Rydberg blockade on a ring of 12, at detuning Δ = 1.5

12 atoms are numbered around a ring, and neighbours are blockaded. No such pair may be doubly excited. In units of half the Rabi frequency, H = −Σ σˣᵢ − Δk on the allowed configurations, where k counts excited atoms and Δ = 1.5. Bound the lowest energy E₀.

Bounds, including those on Hψ/ψ, ⟨k⟩ and the cliques' levels, are rounded outwards (lower ones down, upper ones up). Widths come from the printed bounds.

Keeping the blockade only inside the cliques {1,2}, {3,4}, {5,6}, {7,8}, {9,10}, {11,12} enlarges the space, which can only lower the energy. Each clique is then a superatom whose drive grows as √size, with lowest level −(1.5 + √(2.25 + 4×2))/2 > −2.351, so E₀ ≥ −6×2.351 = −14.106.

Off-diagonal elements are ≤ 0, so E₀ ≥ min Hψ/ψ for any ψ > 0 (Barta). The N(k) configurations with k excitations leave at most F(k) atoms free to be excited. Take ψ = 1.17ᵏ. Then Hψ/ψ (last column) is lowest for an excited set that leaves the most free:
k | N | such a set | its free atoms | F | −k/1.17 − 1.5k − 1.17F ≥
0 | 1 | {} | {1…12} | 12 | −14.04
1 | 12 | {1} | {3…11} | 9 | −12.89
2 | 54 | {1,3} | {5…11} | 7 | −12.9
3 | 112 | {1,3,5} | {7…11} | 5 | −12.92
4 | 105 | {1,3,5,7} | {9,10,11} | 3 | −12.93
5 | 36 | {1,3,5,7,9} | {11} | 1 | −12.95
6 | 2 | {1,3,5,7,9,11} | {} | 0 | −14.13
So this ψ gives E₀ ≥ −14.13. From above, ψ = 1.2ᵏ weights the rows by N×1.44ᵏ ≈ 1, 17.3, 112, 334, 451, 223, 17.8. The unrounded weights give ⟨k⟩ ≥ 3.692, so E₀ ≤ −(1.5 + 2/1.2)⟨k⟩ ≤ −11.69.

Now let ψ be any function of k. Barta gives E₀ ≥ −13.04 if every ratio r(k) = ψ(k+1)/ψ(k) has F(k)r(k) ≤ 13.04 − 1.5k − k/r(k−1). Rounding each down:
  r(0) = 13.04/12 → 1.086
  r(1) = (13.04 − 1.5 − 1/1.086)/9 → 1.179
  r(2) = (13.04 − 3 − 2/1.179)/7 → 1.191
  r(3) = (13.04 − 4.5 − 3/1.191)/5 → 1.204
  r(4) = (13.04 − 6 − 4/1.204)/3 → 1.239
  r(5) = (13.04 − 7.5 − 5/1.239)/1 → 1.504
and finally 13.04 − 9 − 6/1.504 ≈ 0.051 ≥ 0. This is a tridiagonal eigenproblem with squared off-diagonals (k+1)F(k) = 12, 18, 21, 20, 15, 6. Rayleigh's upper bound replaces F(k) by its mean (k+1)N(k+1)/N(k), giving 12, 2²×54/12 ≈ 18.0, 3²×112/54 ≈ 18.7, 4²×105/112 ≈ 15.0, 5²×36/105 ≈ 8.57, 6²×2/36 ≈ 2.00.

Barta's and Rayleigh's bounds, each optimized separately, with parameters counted after symmetry and widths relative to the 3.1682 that driving provably gains below −9:
  ψ(k), from the two tridiagonal eigenvalues (6 parameters): [−13.0332, −11.7543], 40%
  × a factor per free atom (7 parameters): [−12.4559, −11.9925], 15%
  eigenvector (all 322 configurations): [−12.1683, −12.1682]

Elsewhere ψ(k) gives [−2.61, −2.58] at Δ = −4, [−7.80, −7.21] at Δ = 0, [−15.25, −13.83] at Δ = 2 and [−120.31, −120.10] at Δ = 20. For large Δ the ends approach −6Δ − 6/Δ and −6Δ − 2.00/Δ.